A biaxial molecular magnet of spin 33/2 in a field along its medium axis: bounds from sums of squares

A giant spin has the anisotropy D S_z² + E′(S_x² − S_y²), with D = −1 and E′ = −0.2, so that z is its easy axis and y its hard one. The Zeeman field is (80, 0, 0). On the 34 states of S = 33/2, with [S_x, S_y] = iS_z,
H = −0.2 S_x² + 0.2 S_y² − S_z² − 80 S_x.
Bound the lowest eigenvalue E.

Bounds are rounded outwards (lower ones down, upper ones up). Gaps and percentages come from the printed numbers, unless stated otherwise.

A coherent state along the unit vector n has ⟨S_x²⟩ = 264 n_x² + 8.25, so ⟨H⟩ = −52.8 n_x² + 52.8 n_y² − 264 n_z² − 1320 n_x − 8.25. At n = (1, 0, 0), E ≤ −1381.05. At the unrounded minimum the curvatures of ⟨H⟩/S are 54.40 and 92.80, so harmonic fluctuations would lower its −1381.050 by (√92.80 − √54.40)²/4, to −1382.324 (uncertified). With m the projection on the unrounded best n, the states m = 31/2 and 29/2 lie 73.6 and 148 above m = 33/2, and |⟨33/2|H|29/2⟩| ≈ 13.8. Mixing m ≥ 29/2 gives E ≤ −1382.326 and m ≥ 25/2 gives E ≤ −1382.356.

Berezin–Lieb. H is an integral over coherent-state projectors, which resolve the identity, of a function found by S_x → 17.5 n_x and S_x² → 17.5·18 n_x² − 8.75. So E is at least that function's minimum on the sphere. The function is −63 n_x² + 63 n_y² − 315 n_z² − 1400 n_x + 8.75. Adding 762.3 (n² − 1) and completing squares, E ≥ 8.75 − 762.3 − 700²/699.3 ≥ −1454.26.

Real squares. Adding 2.55 times the Casimir S_x² + S_y² + S_z² = 288.75 gives H + 736.3125 = 2.35 S_x² + 2.75 S_y² + 1.55 S_z² − 80 S_x. Completing each square, E ≥ −736.3125 − 40²/2.35 ≥ −1417.17. Equality would need the sharp values S_x ≈ 17.0, S_y = 0 and S_z = 0, against ΔS_y ΔS_z ≥ |⟨S_x⟩|/2 ≈ 8.5.

Complex squares are positive too, and bring in the commutators:
A = 2.365 S_x − 38.96, A†A = 5.593225 S_x² − 184.2808 S_x + 1517.8816,
B = 1.565 S_z − 2.08 iS_y, B†B = 4.3264 S_y² + 2.449225 S_z² − 3.2552 S_x.
With 2.565 times the Casimir,
H + 740.64375 = 2.365 S_x² + 2.765 S_y² + 1.565 S_z² − 80 S_x = A†A/2.365 + B†B/1.565 + r S_y² − 38.96²/2.365,
where r = 2.765 − 2.08²/1.565 ≈ 0.00053 > 0. So E ≥ −740.64375 − 38.96²/2.365 ≥ −1382.455.

Diagonalization gives E ≤ −1382.35656, which is about 1.31 below the best coherent state's −1381.050. Gaps are shares of that 1.31. The ground state's unrounded moments give ⟨A†A/2.365⟩ ≈ 0.088, ⟨B†B/1.565⟩ ≈ 0.0066 and ⟨r S_y²⟩ ≈ 0.0033. The harmonic estimate is too high by 2.5%. The best sums of squares of polynomials of degree d in the spin give these bounds, beside the (uncertified) moments of their dual solutions. Each row has its own certificate, which isn't printed, so d = 1 can beat the rounded squares above.
d | operators | E ≥ | gap | ⟨S_x²⟩ | ⟨S_y²⟩ | ⟨S_z²⟩ | ⟨S_x⟩ | time
1 | 4 | −1382.45078 | 7.2% | 271.60 | 6.20 | 10.95 | 16.48 | 20 ms
2 | 9 | −1382.35657 | 0.00076% | 271.69 | 6.32 | 10.74 | 16.48 | 50 ms
exact | – | −1382.35657 | – | 271.69 | 6.32 | 10.74 | 16.48 | –

For other spins, with the linear terms multiplied by S/16.5, the energy, that scale and each method's gap are below. The row S = 33/2 uses the figures above, and the others unrounded ones.
S | E ≤ | scale | Berezin–Lieb | real squares | d = 1 | d = 2
4 | −82.65 | 0.278 | 6224% | 2904% | 33% | ≤0.01%
8 | −326.90 | 0.607 | 5734% | 2740% | 15% | ≤0.01%
33/2 | −1382.35 | 1.31 | 5489% | 2658% | 7.2% | 0.00076%
33 | −5513.66 | 2.67 | 5398% | 2630% | 3.5% | ≤0.01%
66 | −22022.98 | 5.39 | 5346% | 2614% | 1.8% | ≤0.01%